A particle in a convex hexagon

The vertices are A(1, 0), B(7, 0), C(8, 3), D(4, 5), E(1, 4) and F(0, 1). Bound the lowest eigenvalue λ of the continuum −∇² with hard walls.

Bounds are rounded outwards (lower ones down, upper ones up), and mean energies are rounded up. Gaps and errors come from the printed bounds.

Each side has a linear function d that vanishes on it, and a point's distance from it is d/|∇d|.

side | function | length | value at (4, 2) | length/distance
AB | d₁ = y | 6 | 2 | 3
BC | d₂ = y + 21 − 3x | √10 | 11 | 10/11
CD | d₃ = 14 − x − 2y | 2√5 | 6 | 5/3
DE | d₄ = x + 11 − 3y | √10 | 9 | 10/9
EF | d₅ = 3x + 1 − y | √10 | 11 | 10/11
FA | d₆ = x + y − 1 | √2 | 5 | 2/5

The area is S = 30, the perimeter P = 21.373, and the last column adds up to Q = 7.9960. As 5d₁ + d₃ + d₄ = 25, the inradius is R ≤ 25/(5 + √5 + √10) ≤ 2.405. With j = 2.4048255… the first zero of J₀, the classical inequalities for convex regions give:

name | inequality | bound
Hersch | λ ≥ (π/2R)² | 0.4265
Makai | λ ≥ (πP/4S)² | 0.3130
Faber–Krahn | λ ≥ πj²/S | 0.6056
Pólya–Szegő | λ ≤ j²Q/2S | 0.7708
Pólya | λ ≤ (πP/2S)² | 1.253

Next, |∇ψ|² = (∂yψ)² + (∂xψ)². The longest chords in these directions are 5×(0, 1) (between D and (4, 0)) and (22/3)×(1, 0) (between F and (22/3, 1)). On a chord t×v, the squared derivative along v costs at least π²/t², so λ ≥ π²(1/25 + 9/484) ≥ 0.5783.

Barta's bound is the infimum of −∇²φ/φ for a positive φ. With φ = d₁^0.7 d₂^0.8 d₃^0.8 d₄^0.3 d₅^0.8 d₆^0.4 that ratio is

0.21/d₁² + 1.6/d₂² + 0.8/d₃² + 2.1/d₄² + 1.6/d₅² + 0.48/d₆² − 1.12/(d₁d₂) + 2.24/(d₁d₃) + 1.26/(d₁d₄) + 1.12/(d₁d₅) − 0.56/(d₁d₆) − 1.28/(d₂d₃) + 2.88/(d₂d₄) + 12.8/(d₂d₅) + 1.28/(d₂d₆) − 2.4/(d₃d₄) + 1.28/(d₃d₅) + 1.92/(d₃d₆) − 2.88/(d₄d₅) + 0.48/(d₄d₆) − 1.28/(d₅d₆).

Exact Bernstein coefficients on 19 triangles show it to be at least 0.47. At (3.7, 2.4), where d = (2.4, 12.3, 5.5, 7.5, 9.7, 5.1), it is 0.4717. This bound is below Faber–Krahn's.

Crouzeix–Raviart elements prove λ₂ ≥ 1.34, so Temple's bound is mean − variance/(1.34 − mean). The trial states are d₁d₂d₃d₄d₅d₆ times a polynomial. The mean energy and variance below belong to the polynomial that is best for Temple, and Rayleigh's upper bound has its own.

degree | terms | mean | variance | Temple | Rayleigh | gap/Rayleigh | time
0 | 1 | 0.7453 | 0.09185 | 0.5908 | 0.7453 | 21% | 5 ms
1 | 3 | 0.7558 | 0.0947 | 0.5936 | 0.7088 | 16% | 5 ms
2 | 6 | 0.81502 | 0.1077 | 0.6098 | 0.7008 | 13% | 7 ms
4 | 15 | 0.80125 | 0.085745 | 0.6420 | 0.6961 | 7.8% | 10 ms
6 | 28 | 0.7992 | 0.07724 | 0.6563 | 0.6950 | 5.6% | 20 ms
8 | 45 | 0.7925 | 0.07016 | 0.6643 | 0.69458 | 4.4% | 30 ms

Lehmann–Goerisch with 631 quintic finite-element functions gives 0.6943484 ≤ λ ≤ 0.6943502. Measured from the latter, Temple's error at degree 8 is about 130 times Rayleigh's. At D, with 135.0°, ψ grows as r^1.33, but these polynomials as r².